Proving the ground-state spin of a sawtooth ring of 3 triangles as the repulsion varies

The six sites have one orbital each, and the nine bonds are 1–2–3, 1–3, 1–4, 1–5, 2–4, 2–6, 3–5 and 3–6. The Hamiltonian is H = −t Σ hᵢⱼ + U Σ nᵢ↑nᵢ↓, where hᵢⱼ = Σσ (c†ᵢσ cⱼσ + h.c.) hops along a bond. Here t = −1, so energies are in units of |t|.

E(S) is the finite model's lowest energy with three electrons and total spin S. Which spin is lowest at each point of 0.5 ≤ U ≤ 2?

Lower bounds are rounded down, intervals where the spin is proved are rounded inwards, and those that contain a crossing outwards. Percentages come from the printed intervals.

The one-electron levels are −1.618 (twice), −1.236, 0.618 (twice) and 3.236, so three free electrons leave an open shell, with three in the two orbitals at −1.618. Values on a grid prove nothing in between, but each E is a minimum of functions linear in U, and so is concave. It therefore lies above the chord through any two lower bounds, between their points, and below the straight line ⟨H(U)⟩ of any one trial state, whose slope is that state's number of doubly occupied sites. The lower bounds below come from verified Cholesky factorizations (the numbers of multiplets are 70 for S = 1/2 and 20 for S = 3/2; 0.05 s in all), and the lines from the lowest state at each point, rounded upwards.

U | E(1/2) ≥ | line above E(1/2) | E(3/2) ≥ | line above E(3/2)
0.5 | −4.6766 | −4.8318 + 0.3105U | −4.4722 | −4.4721
1.34 | −4.4717 | −4.721 + 0.1862U | −4.4722 | −4.4721
1.4 | −4.4607 | −4.7116 + 0.1794U | −4.4722 | −4.4721
2 | −4.3704 | −4.6214 + 0.1256U | −4.4722 | −4.4721

The points were chosen one at a time, each near the middle of a long stretch that was still open. Using every interval's chords and the lines from its two ends, they decide this much:

point added | proved | share of the range left open
0.5 and 2 | S = 1/2 on (0.5, 1.18); S = 3/2 on (1.51, 2) | 22%
1.4 | S = 1/2 on (0.5, 1.334); S = 3/2 on (1.353, 2) | 1.3%
1.34 | S = 1/2 on (0.5, 1.3361); S = 3/2 on (1.3384, 2) | 0.15%

The doublet and the quartet cross somewhere in 1.3361 ≤ U ≤ 1.3384. At U = 1.34 their lines' slopes are 0.1862 and 0, so raising U favours the quartet.